Rabi model with a Kerr term: fourth level of a sector

A doublet (σz = ±1, σ₊ = σ₋† = |↑⟩⟨↓|) couples to an untruncated oscillator a. In units of a's quantum,
H = a†a + 1.5σz + 0.25a†²a² + 0.6(a + a†)(σ₊ + σ₋).
Enclose the fourth-lowest eigenvalue E among the states that H connects to |0,↓⟩ (no quanta).

Bounds are rounded outwards (lower ones down, upper ones up). Gaps and percentage errors come from the printed numbers.

aσ₊ annihilates |0,↓⟩, and a†σ₊ and a†σ₋ alternately generate |0,↓⟩, |1,↑⟩, |2,↓⟩, |3,↑⟩, |4,↓⟩, …. In this chain d(n) = ⟨n|H|n⟩ and β(n) = ⟨n−1|H|n⟩², counting sites from 0.
|2j,↓⟩: d(2j) = 2j − 1.5 + 0.25(2j)(2j−1) = j² + 1.5j − 1.5, β(2j) = 0.36(2j).
|2j+1,↑⟩: d(2j+1) = (2j+1) + 1.5 + 0.25(2j+1)(2j) = j² + 2.5j + 2.5, β(2j+1) = 0.36(2j+1).
Thus d = −1.5, 2.5, 1, 6, 5.5, 11.5, 12, 19, … and β = 0, 0.36, 0.72, 1.08, 1.44, 1.8, 2.16, 2.52, ….

For any weight q > 0, a link can lower the energy by at most qψ(n)² + (β/q)ψ(n−1)², by a completed square. So H ≥ diag R, with R(n) = d(n) − q(n) − β(n+1)/q(n+1) and q(0) = 0. For the tail, q(2j) = 0.15(2j) and q(2j+1) = 0.9(2j+1) give
R(2j) = j² + 1.5j − 1.5 − 0.15(2j) − 0.4 = j² + 1.2j − 1.9,
R(2j+1) = j² + 2.5j + 2.5 − 0.9(2j+1) − 2.4 = j² + 0.7j − 0.8.
Beyond site 7, R(n) ≥ R(9) = 18 ≥ x = 4.466, so there the pivots of H − x, eliminated inwards by p(n) = d(n) − x − β(n+1)/p(n+1), are at least q(n). From q(8) = 1.2, rounding down:
p(7): 14.534 − 2.88/1.2 → 12.134
p(6): 7.534 − 2.52/12.134 → 7.326
p(5): 7.034 − 2.16/7.326 → 6.739
p(4): 1.034 − 1.8/6.739 → 0.766
p(3): 1.534 − 1.44/0.766 → −0.346
p(2): −3.466 + 1.08/0.346 → −0.345
p(1): −1.966 + 0.72/0.345 → 0.12
p(0): −5.966 − 0.36/0.12 → −8.966
With three negative pivots, Sylvester's law of inertia allows at most three levels below x, so E ≥ 4.466.

Cutting the chain after site 7 can only raise each level (Ritz). At x = 4.468, rounding up:
p(7): 14.532 → 14.532
p(6): 7.532 − 2.52/14.532 → 7.359
p(5): 7.032 − 2.16/7.359 → 6.739
p(4): 1.032 − 1.8/6.739 → 0.765
p(3): 1.532 − 1.44/0.765 → −0.35
p(2): −3.468 + 1.08/0.35 → −0.382
p(1): −1.968 + 0.72/0.382 → −0.083
p(0): −5.968 + 0.36/0.083 → −1.63
Four are negative, so E < 4.468.

Likewise, with more digits and enough sites to converge, for levels 1 to 5:
level | uncoupled | lower | upper
1 | −1.5 | −1.5948 | −1.5947
2 | 1 | 0.4685 | 0.4686
3 | 2.5 | 2.8919 | 2.8920
4 | 5.5 | 4.4676 | 4.4677
5 | 6 | 6.9493 | 6.9494
Levels 3 and 4 stay at least 1.57 apart.

Levels 3 to 5 have the mean spacing D ≈ 2.03. Each row is a separate certificate, whose pivots keep more digits than the worked ones.
last site kept | lower (pivots) | upper (chain cut there) | gap/D | time
3 | 4.02 | 6.22 | 1.1 | 5 ms
4 | 4.37 | 4.65 | 0.14 | 5 ms
5 | 4.388 | 4.476 | 0.043 | 5 ms
6 | 4.46742 | 4.46786 | 2.2e-4 | 6 ms
7 | 4.467637 | 4.467674 | 1.8e-5 | 4 ms
8 | 4.467671281 | 4.467671341 | 3.0e-8 | 4 ms

The uncertified eigenvector's largest weights are 66.5% on |4,↓⟩, 27.1% on |3,↑⟩ and 3.1% on |2,↓⟩, with ⟨a†a⟩ ≈ 3.68 and ⟨σz⟩ ≈ −0.394. Second-order perturbation theory about site 4 gives 5.5 − 1.44/0.5 − 1.8/6 ≈ 2.320, which is too low by 106% of D.